Closing an energy window from both sides: 9 electrons in 8 orbitals of the radical N#C[NH] with its N1–C bond stretched to 1.75 Å

The radical CHN₂ (SMILES N#C[NH], with its heavy atoms numbered from the left), with its N1–C bond stretched from 1.18 to 1.75 Å. It lies in the xy plane. Bond lengths in Å: C–N3 1.23. We keep 9 electrons in 8 localized ROHF/6-31G orbitals of the doublet, and freeze the other 12. Filled in the mean field: 1 = σ(N1–C), 2 = s(N1), 3 = πz(C–N3), 4 = p(N1). Half filled: 5 = pz(N1). Empty: 6 = π*(C–N3), 7 = πz*(C–N3), 8 = σ*(N1–C).

H = Σ h_pq E_pq + ½ Σ (pq|rs)(E_pq E_rs − δ_qr E_ps), where E_pq = a_p†a_q + b_p†b_q, and a and b annihilate up and down electrons. Our bounds are for this finite model, defined by these rounded integrals, with h_pq = h_qp, (pq|rs) = (qp|rs) = (rs|pq) and all others zero. Repulsion integrals under 12 were replaced by their mean field. All energies are in millihartree.
h11 = −3962, h22 = −4414, h33 = −2805, h44 = −3866, h55 = −3960, h66 = −3009, h77 = −2818, h88 = −3964, h12 = −249, h14 = −3, h16 = −14, h18 = −304, h26 = 12, h28 = −200, h35 = −159, h37 = −362, h46 = 254, h57 = 208, h68 = −42
(11|11) = 624, (11|22) = 393, (11|33) = 355, (11|44) = 405, (11|55) = 398, (11|66) = 478, (11|77) = 455, (11|88) = 509, (22|22) = 697, (22|33) = 200, (22|44) = 610, (22|55) = 648, (22|66) = 289, (22|77) = 253, (22|88) = 626, (33|33) = 523, (33|44) = 219, (33|55) = 213, (33|66) = 433, (33|77) = 495, (33|88) = 262, (44|44) = 594, (44|55) = 565, (44|66) = 313, (44|77) = 271, (44|88) = 565, (55|55) = 663, (55|66) = 293, (55|77) = 266, (55|88) = 591, (66|66) = 522, (66|77) = 479, (66|88) = 370, (77|77) = 532, (77|88) = 336, (88|88) = 676
(12|12) = 24, (13|13) = 23, (14|14) = 21, (15|15) = 13, (16|16) = 57, (17|17) = 54, (18|18) = 121, (24|24) = 118, (25|25) = 130, (26|26) = 15, (28|28) = 107, (36|36) = 13, (37|37) = 147, (45|45) = 30, (46|46) = 54, (48|48) = 29, (57|57) = 22, (58|58) = 31, (67|67) = 21, (68|68) = 20, (78|78) = 17
(11|12) = 26, (11|16) = 14, (11|18) = −77, (11|28) = 73, (11|35) = 22, (11|37) = 120, (11|46) = 27, (22|18) = 138, (22|26) = −12, (22|28) = −27, (22|35) = 30, (22|37) = 42, (22|46) = −117, (22|57) = −81, (33|18) = −72, (33|28) = 32, (33|35) = −28, (33|37) = −61, (33|46) = 55, (33|57) = 43, (44|12) = 20, (44|18) = 99, (44|28) = 18, (44|35) = 26, (44|37) = 46, (44|46) = −100, (44|57) = −60, (55|12) = 20, (55|18) = 119, (55|28) = 14, (55|35) = 31, (55|37) = 42, (55|46) = −98, (55|57) = −79, (66|18) = −89, (66|28) = 42, (66|37) = 42, (66|46) = 56, (66|57) = 22, (77|18) = −95, (77|28) = 42, (77|37) = 18, (77|46) = 55, (77|57) = 36, (88|12) = 27, (88|18) = 93, (88|28) = 40, (88|35) = 29, (88|37) = 72, (88|46) = −73, (88|57) = −56, (88|68) = −12
(12|18) = 12, (12|28) = 47, (13|17) = 35, (13|78) = −18, (14|16) = 23, (14|24) = 17, (14|48) = 13, (14|68) = −17, (15|17) = 12, (15|25) = 15, (15|58) = 16, (16|68) = −29, (17|38) = −16, (17|78) = −28, (18|37) = −36, (18|46) = −64, (18|57) = −36, (24|26) = −40, (24|48) = 14, (25|27) = −26, (25|58) = 15, (28|37) = 13, (28|46) = 12, (35|37) = 27, (46|57) = 28

We want a narrow window on the energy E of the lowest doublet. Is the lower bound or the trial state more at fault? The variational 2-RDM (two-electron reduced density matrix) lower bound, or bootstrap, is a semidefinite program. Its unknowns are the one- and two-body moments (expectation values), and it minimizes ⟨H⟩ under conditions that the true state meets. The moments that it finds, the minimizer, need not be those of any state. They can be taken real, and averaged over spin rotations and the changes of orbitals' signs that leave H unchanged. For an open shell, averaging over rotations makes the program smaller but the bound weaker. We start with the sum rules ⟨N⟩ = 9, ⟨E_pq N⟩ = 9⟨E_pq⟩ and ⟨S²⟩ = ¾, and with ⟨O†O⟩ ≥ 0 for every O that removes two electrons (the P condition), adds two (Q) or moves one (G). At each step we try further conditions, going on to larger ones, up to a limit, if none gains much. We shortlist them by their results, and from that list keep the cheapest that gains at least two thirds as much as the best. We then try some larger trial states, and take the smallest that would gain more than that condition did. As if full CI were out of reach, we allow at most 1999 coefficients.

For orbital 1, say, n1 = E11, m1 = 2 − n1, q1 = n1 − 1, S1 is its spin, and z1, s1 and d1 project on zero, single and double occupation. A configuration lists the number of electrons in each orbital. The upper bound comes from a cheap configuration-interaction (CI) trial state, here CI in the configurations 22221000, 22021020, 12211101, 02221002, 20221002 and 12121011, at −19845.705. Its main configurations, with their weights rounded down, are 22221000 94.4%, 22021020 2.5%, 12211101 1.7%, 20221002 0.50%, 02221002 0.43%, 12121011 0.27%. We start from the minimizer's likeliest configuration, and add others, now and later, in order of their gains in perturbation theory. Numbers are computed in floating point unless they are called proved. Proved bounds are rounded outwards. Unproved energies and gains can be off by 1 in their last digit, as we round them so that they add up. Working uses the printed numbers, an expectation value given without working uses the unrounded moments, and a 0 may be a small number rounded.

Step 1. P, Q and G give −19920.271, which leaves a gap of 74.566. We show a few of the moments, rounded, in units of 10⁻⁴. We mostly pick ones that differ a lot from the trial state's, or that a test below depends on.
moment | meaning | trial state | minimizer
m4 | holes in p(N1) | 175 | 2577
n6 | electrons in π*(C–N3) | 175 | 1693
z1 | σ(N1–C) empty | 43 | 314
m3n7 | holes in πz(C–N3) times electrons in πz*(C–N3) | 1061 | 2070
S1·S6 | spin correlation of σ(N1–C) and π*(C–N3) | 12 | 189
S5·S7 | spin correlation of pz(N1) and πz*(C–N3) | 0 | −481
E81 | an electron from σ(N1–C) to σ*(N1–C) | 0 | 1905
Against the trial state, the minimizer changes the terms of H that move no electrons by +127.28. Among the others, it saves most on moving an electron from σ(N1–C) to σ*(N1–C) (−40.72), then an electron from p(N1) to π*(C–N3) (−22.01), then two electrons from σ(N1–C) and p(N1) to π*(C–N3) and σ*(N1–C) (−20.45).

Erdahl's T1 condition is ⟨O†O + OO†⟩ ≥ 0 for any sum O of products of three annihilators. The three-body terms cancel. T2 is like T1, but for products of a creator followed by two annihilators. The negative eigenvalues of the whole T1 matrix, over spin orbitals, add up to −15045 in those units, with most weight on products of the orbitals 357 (8%), 367 (7%), 167 (4%) and 178 (4%). Those of T2 add up to −62083, led by 4†37 (2%), 7†57 (2%), 3†18 (2%) and 1†18 (2%).

To find the numbered tests, we scan thousands of simple inequalities at the minimizer, and pick a few that it breaks, favouring short ones with a large estimated gain.

(1) An odd number of electrons in πz(C–N3), pz(N1) and πz*(C–N3) leaves a net spin. With Y = m3 − q5 − n7 and T = S3 + S5 + S7, Y + 2Tz is odd, so its square is at least 1, and averaging over rotations gives 3Y² + 4T² ≥ 3.
⟨Y²⟩ = ⟨1 + m3 + n7 + 2 z3 − s5 + 2 d7 − 2 m3q5 − 2 m3n7 + 2 q5n7⟩ = 10000 + 1130 + 1235 + 2(501) − 9116 + 2(480) − 2(254) − 2(2070) + 2(−13) = 537
⟨T²⟩ = ⟨¾ s3 + ¾ s5 + ¾ s7 + 2 S3·S5 + 2 S3·S7 + 2 S5·S7⟩ = ¾(128) + ¾(9116) + ¾(275) + 2(−205) + 2(−45) + 2(−481) ≈ 5677
⟨3Y² + 4T² − 3⟩ = 3(537) + 4(5677) − 30000 = −5681, which is impossible. The trial state gives 128.

(2) W = 3 S1·S8 − 5 S1·S6 vanishes unless σ(N1–C) has an unpaired electron. If only orbital 8 has one too, W ≥ −9/4, and if only 6 has, W ≥ −5/4. If both have, W is −½ in the quartet and −3 or 4 in the doublets. So W ≥ −3 s1.
⟨3 s1 + 3 S1·S8 − 5 S1·S6⟩ = 3(551) + 3(−428) − 5(189) = −576, which is impossible. The trial state gives 147. Mixing in 576/723 ≈ 80% of the trial state would repair it, so alone it can close at most that much of the gap.

T2′ extends T2 by letting each of its two squares add its own single annihilators, on any of the same orbitals, to O. Braces limit O to some orbitals. Three sets in braces give the orbitals for each of O's three factors. We can ask that a few orbitals have a positive reduced density matrix, with only the electron numbers and spins that the other orbitals can complete. Its higher moments are new unknowns, shared with any other condition on those orbitals.
A condition's cost is its number of Lagrange multipliers: one for an equation or inequality, and r(r + 1)/2 for each spin block with r rows, which makes 6304 for P, Q and G. Its least eigenvalue is that of its matrix at the current minimizer, in the moments' units, with a row for each distinct product of operators. Its gain is the rise in the bound when we add it and solve again. A density matrix has a row for each allowed state. Higher moments are chosen to make the least eigenvalue as large as possible, even where kept conditions share them.
To search for good orbitals for a type of condition, we estimate the gains of many choices, solve with up to three of the most promising, and list the best. Other candidates may just take the orbitals of a numbered test. In all we solve with 12 conditions, and list 8.
condition | cost | least eigenvalue | gain
(2) alone | 1 | – | 0.834
(1) alone | 1 | – | 1.544
(1) for every choice of orbitals | 56 | – | 1.809
density matrix of {1,6,8} | 105 | −11 | 1.906
T1 on {3,5,6,7} | 220 | −237 | 3.760
(2) for every choice of orbitals | 336 | – | 1.821
T2′ on {1,7,8}†{1,7}{3,7,8} | 981 | −170 | 3.496
T2 on {1,3,8}†{1,3,5}{3,5,7} | 1074 | −266 | 6.631
We keep T2 on {1,3,8}†{1,3,5}{3,5,7}, and the gap falls to 67.935.

We can also lower the upper bound. The trial state has 14 coefficients, one for each spin-adapted configuration, and we try some with more.
trial state | coefficients | fall in energy
the same CI with 02221200, 12221001, 02221020, 22211100, 22022010, 12220011, 21211101 and 22201200 added | 29 | 18.200
multireference CISD (up to two electrons moved from 22221000 or 22021020) | 470 | 28.563
CISDT (up to three electrons moved from 22221000) | 984 | 29.213
CISDTQ (up to four electrons moved from 22221000) | 1835 | 34.549
We move to the same CI with 02221200, 12221001, 02221020, 22211100, 22022010, 12220011, 21211101 and 22201200 added, at −19863.905, and the gap falls to 49.735.

Step 2. The unit is now 10⁻³.
moment | meaning | trial state | minimizer
m4 | holes in p(N1) | 56 | 229
n6 | electrons in π*(C–N3) | 59 | 171
z1 | σ(N1–C) empty | 7 | 29
S5·S7 | spin correlation of pz(N1) and πz*(C–N3) | 0 | −40
E81 | an electron from σ(N1–C) to σ*(N1–C) | 113 | 193

The negative eigenvalues of T1 add up to −1081, led by 367 (9%), 357 (5%), 456 (4%) and 178 (4%). Those of T2 add up to −4723, led by 4†37 (2%), 1†18 (2%), 6†46 (2%) and 6†18 (2%).

(3) The spin of σ(N1–C) can't pair fully with p(N1) and σ*(N1–C) at once. They have spin j ≤ 1, and its product with a spin ½ is at least −(j + 1)/2. So S1·(S4 + S8) ≥ −s1.
⟨s1 + S1·S4 + S1·S8⟩ = 55 + (−23) + (−41) = −9, which is impossible. The trial state gives 9.6.

(4) The spin of pz(N1) can couple to πz*(C–N3) only while that holds one electron, and S5·S7 is −¾ in a singlet and ¼ in a triplet. So S5·S7 ≥ −¾ s7.
⟨¾ s7 + S5·S7⟩ = ¾(30) + (−40) = −17.5, which is impossible. The trial state gives 4.7.

We solve with 17 conditions, and list 9. From a long list like this one we also drop some at random, but never the best of all.
condition | cost | least eigenvalue | gain
density matrix of {5,7} | 15 | −3.0 | 0.198
density matrix of {1,4,8} | 105 | −1.0 | 0.988
(3) for every choice of orbitals | 168 | – | 0.258
T1 on {3,5,6,7} | 220 | −19 | 1.606
density matrices of {1,4,8}, {1,5,8}, {1,6,8} and {4,6,8} | 420 | −1.6 | 3.058
density matrix of {1,4,6,8} | 944 | −0.45 | 4.279
T2 on {1,6,8}†{1,4,8}{1,4,6,8} | 1206 | −16 | 2.346
density matrices of {1,4,6,8} and {1,5,6,8} | 1888 | −0.46 | 5.421
T1 on {1,3,4,5,6,7} | 2695 | −31 | 5.039
We keep the density matrix of {1,4,6,8}, and the gap falls to 45.456.

trial state | coefficients | fall in energy
the same CI with 12011121, 22210110, 22201002 and 22121010 added | 39 | 3.814
the same CI with 12011121, 22210110, 22201002, 22121010, 02201202, 12201201, 02211102 and 12111111 added | 58 | 6.658
multireference CISD (up to two electrons moved from 22221000 or 12211101) | 947 | 11.946
CISDTQ (up to four electrons moved from 22221000) | 1835 | 16.349
We move to the same CI with 12011121, 22210110, 22201002, 22121010, 02201202, 12201201, 02211102 and 12111111 added, at −19870.563, and the gap falls to 38.798.

Step 3.
moment | meaning | trial state | minimizer
m4 | holes in p(N1) | 80 | 196
n6 | electrons in π*(C–N3) | 80 | 164
m3n6 | holes in πz(C–N3) times electrons in π*(C–N3) | 3 | 104
S6·S7 | spin correlation of π*(C–N3) and πz*(C–N3) | 0 | 15
E81 | an electron from σ(N1–C) to σ*(N1–C) | 126 | 196
Against the trial state, the minimizer changes the terms of H that move no electrons by +73.41. Among the others, it saves most on moving an electron from σ(N1–C) to σ*(N1–C) (−19.87), then an electron from p(N1) to π*(C–N3) (−11.04), then an electron from pz(N1) to πz*(C–N3) (−7.75).

The negative eigenvalues of T1 add up to −736, led by 367 (11%), 357 (7%), 456 (4%) and 136 (3%). Those of T2 add up to −3354, led by 4†37 (3%), 6†46 (2%), 3†18 (2%) and 8†18 (2%).

(5) An odd number of electrons in πz(C–N3), π*(C–N3) and πz*(C–N3) leaves a net spin. With Y = m3 − n6 − n7 + 1 and T = S3 − S6 + S7, Y + 2Tz is odd, so 3Y² + 4T² ≥ 3.
⟨Y²⟩ = ⟨1 + 3 m3 − n6 − n7 + 2 z3 + 2 d6 + 2 d7 − 2 m3n6 − 2 m3n7 + 2 n6n7⟩ = 1000 + 3(105) − 164 − 118 + 2(42) + 2(20) + 2(43) − 2(104) − 2(180) + 2(69) = 813
⟨T²⟩ = ⟨¾ s3 + ¾ s6 + ¾ s7 − 2 S3·S6 + 2 S3·S7 − 2 S6·S7⟩ = ¾(21) + ¾(124) + ¾(33) − 2(6) + 2(−4) − 2(15) = 83.5
⟨3Y² + 4T² − 3⟩ = 3(813) + 4(83.5) − 3000 = −227, which is impossible. The trial state gives 46.

(6) W = S5·S7 − 3 S6·S7 vanishes unless πz*(C–N3) has an unpaired electron. If only orbital 5 has one too, W ≥ −¾, and if only 6 has, W ≥ −¾. If both have, W is −½ in the quartet and ½ ± ½√13 in the doublets. So, rounding down, W ≥ −(11/8) s7.
⟨(11/8) s7 + S5·S7 − 3 S6·S7⟩ = (11/8)(33) + (−30) − 3(15) ≈ −29.6, which is impossible. The trial state gives 13.5. So alone it can close at most 29.6/43.1 ≈ 69% of the gap.

We solve with 9 conditions, and list 7.
condition | cost | least eigenvalue | gain
(6) alone | 1 | – | 0.165
density matrix of {3,6,7} | 105 | −1.2 | 0.948
density matrices of {1,2,5}, {1,2,8}, {1,5,8} and {5,6,7} | 420 | −1.5 | 2.432
T1 on {3,4,5,6,7} | 875 | −22 | 3.864
density matrix of {3,5,6,7} | 944 | −0.46 | 4.430
density matrices of {1,4,6,8} and {1,5,6,8} | 1888 | −0.27 | 1.142
T2 on {1,2,3,5,7,8}†{1,3,7}{1,7,8} | 4236 | −12 | 1.687
We keep T1 on {3,4,5,6,7}, and the gap falls to 34.934.

trial state | coefficients | fall in energy
the same CI with 22011120, 21121011, 22111110, 11221002, 20222010, 02021022, 12021021 and 21221001 added | 78 | 4.217
CI with a fixed number of electrons in each group of orbitals (2 in {1,8}, 3 in {2,5}, 2 in {3,7}, 2 in {4,6}) | 152 | −13.623
CI with at most one singly occupied orbital | 280 | −31.816
multireference CISD (up to two electrons moved from 22221000 or 12211101) | 947 | 5.288
We move to the same CI with 22011120, 21121011, 22111110, 11221002, 20222010, 02021022, 12021021 and 21221001 added, at −19874.780, and the gap falls to 30.717.

Step 4. The unit is now 10⁻⁴.
moment | meaning | trial state | minimizer
m4 | holes in p(N1) | 945 | 1826
s5 | pz(N1) singly occupied | 9959 | 9541
z2 | s(N1) empty | 38 | 90
S2·S5 | spin correlation of s(N1) and pz(N1) | 1 | 31
E81 | an electron from σ(N1–C) to σ*(N1–C) | 1540 | 1869

The negative eigenvalues of T1 add up to −4951, led by 158 (6%), 178 (5%), 348 (5%) and 167 (5%). Those of T2 add up to −24482, led by 3†18 (2%), 1†18 (2%), 8†18 (2%) and 7†37 (2%).

(7) The spin of pz(N1) can couple to s(N1) only while that holds one electron. So S2·S5 ≤ ¼ s2.
⟨¼ s2 − S2·S5⟩ = ¼(78) − 31 = −11.5, which is impossible. The trial state gives 7.5. So alone it can close at most 11.5/19 ≈ 61% of the gap.

We solve with 10 conditions, and list 7.
condition | cost | least eigenvalue | gain
(7) alone | 1 | – | 0.045
(7) for every choice of orbitals | 56 | – | 0.045
density matrix of {1,2,5,8} | 944 | −3.6 | 3.274
density matrix of {3,5,6,7} | 944 | −1.3 | 1.111
density matrices of {1,2,5,8} and {1,3,7,8} | 1888 | −3.6 | 5.761
T1 on {1,2,3,5,7,8} | 2695 | −139 | 2.075
T2 on {1,3,7,8}†{5,7,8}{1,2,3,8} | 5268 | −151 | 2.468
We keep the density matrices of {1,2,5,8} and {1,3,7,8}, and the gap falls to 24.956.

trial state | coefficients | fall in energy
the same CI with 12210111 and 20021022 added | 84 | 0.603
multireference CISD (up to two electrons moved from 22221000 or 12211101) | 947 | 1.071
multireference CISD (up to two electrons moved from 22221000, 12211101 or 22211100) | 1002 | 2.497
CISDTQ (up to four electrons moved from 22221000) | 1835 | 5.474
The condition gained more, so the trial state stays.

Step 5. The unit is now 10⁻³.
moment | meaning | trial state | minimizer
m4 | holes in p(N1) | 95 | 195
s5 | pz(N1) singly occupied | 996 | 946
m3n7 | holes in πz(C–N3) times electrons in πz*(C–N3) | 132 | 163
m3q5 | holes in πz(C–N3) times excess electrons in pz(N1) | 3 | 30
E81 | an electron from σ(N1–C) to σ*(N1–C) | 154 | 192
Against the trial state, the minimizer changes the terms of H that move no electrons by +52.46. Among the others, it saves most on moving an electron from σ(N1–C) to σ*(N1–C) (−13.14), then an electron from p(N1) to π*(C–N3) (−10.32), then an electron from pz(N1) to πz*(C–N3) (−7.16).

The negative eigenvalues of T1 add up to −336, led by 136 (5%), 456 (4%), 178 (4%) and 367 (4%). Those of T2 add up to −1640, led by 8†18 (2%), 1†18 (2%), 7†37 (2%) and 5†18 (2%).

(8) X = q5 + n7 − m3, the electrons in πz(C–N3), pz(N1) and πz*(C–N3) less 3, takes integer values, so X² ≥ X.
⟨X⟩ = ⟨q5 + n7 − m3⟩ = 43 + 108 − 105 = 46
⟨X²⟩ = ⟨1 + m3 + n7 + 2 z3 − s5 + 2 d7 − 2 m3q5 − 2 m3n7 + 2 q5n7⟩ = 1000 + 105 + 108 + 2(37) − 946 + 2(37) − 2(30) − 2(163) + 2(1) = 31
⟨½X(X − 1)⟩ = ½(31) − ½(46) = −7.5, which is impossible. The trial state gives 1.2.

Doublet or quartet limits O to that spin.
We solve with 14 conditions, and list 9.
condition | cost | least eigenvalue | gain
(8) alone | 1 | – | 0.100
(8) for every choice of orbitals | 56 | – | 0.100
density matrix of {3,5,6,7} | 944 | −0.11 | 2.049
density matrix of {1,2,5,8} | 944 | 0 | 0.000
T2 on {3,5,7}†{1,6,8}{1,2,4,8} | 2208 | −11 | 0.381
quartet T2 on {1,2,3,4,7,8}†{1,3,4,5,6,7,8}{2,3,4,5,6,7,8} | 14196 | −6.5 | 1.632
all of T1 | 15792 | −16 | 3.129
T2′ on {1,4,5,6,7,8} | 30201 | −16 | 3.717
T2 on {1,3,4,5,6,7,8}†{4,6,7}{1,2,3,4,5,6,8} | 43512 | −16 | 3.507
The last addition has raised the gain of the density matrix of {3,5,6,7} from 1.111 to 2.049. We keep all of T1, and the gap falls to 21.827.

trial state | coefficients | fall in energy
the same CI with 12210111 and 20021022 added | 84 | 0.603
CISD (up to two electrons moved from 22221000) | 278 | −4.818
CISDT (up to three electrons moved from 22221000) | 984 | 0.138
CI with at most three singly occupied orbitals | 1400 | −27.077
The condition gained more, so the trial state stays.

We stop here, at our limit of five steps.

These five additions cost 20573. Leaving out each addition in turn would lose 0.006, 0.849, 0.000, 2.306 and 3.129. So T1 on {3,4,5,6,7} could now be dropped. For comparison, with the last trial state, P, Q and G would leave 25.089 with all of T1 at a cost of 15792, or 9.723 with all of T2′ at a cost of 164856.

For the member of the multiplet with Sz = S, which S₊ annihilates, instead of the average over rotations, P, Q and G alone would cost 18200 and leave an energy gap of 34.331.

For the conditions that we kept, the Lagrange multipliers write H as a constant plus terms with nonnegative expectation values (a sum-of-squares certificate, too long to print). Rounding them and the trial state, checking in exact arithmetic and rounding the result outwards proves −19896.608 ≤ E ≤ −19874.779.
Evaluating the certificate in the trial state shows where the remaining gap is, rounded so as to add up: 0.726 in P, 2.259 in Q, 8.690 in G, 0.157 in T2 on {1,3,8}†{1,3,5}{3,5,7}, 1.199 in the density matrix of {1,4,6,8}, 2.072 in the density matrices of {1,2,5,8} and {1,3,7,8} and 6.724 in all of T1. The other condition has under 0.001. Full CI, which is affordable here, gives −19880.520, so 5.740 of the gap is the trial state's own error.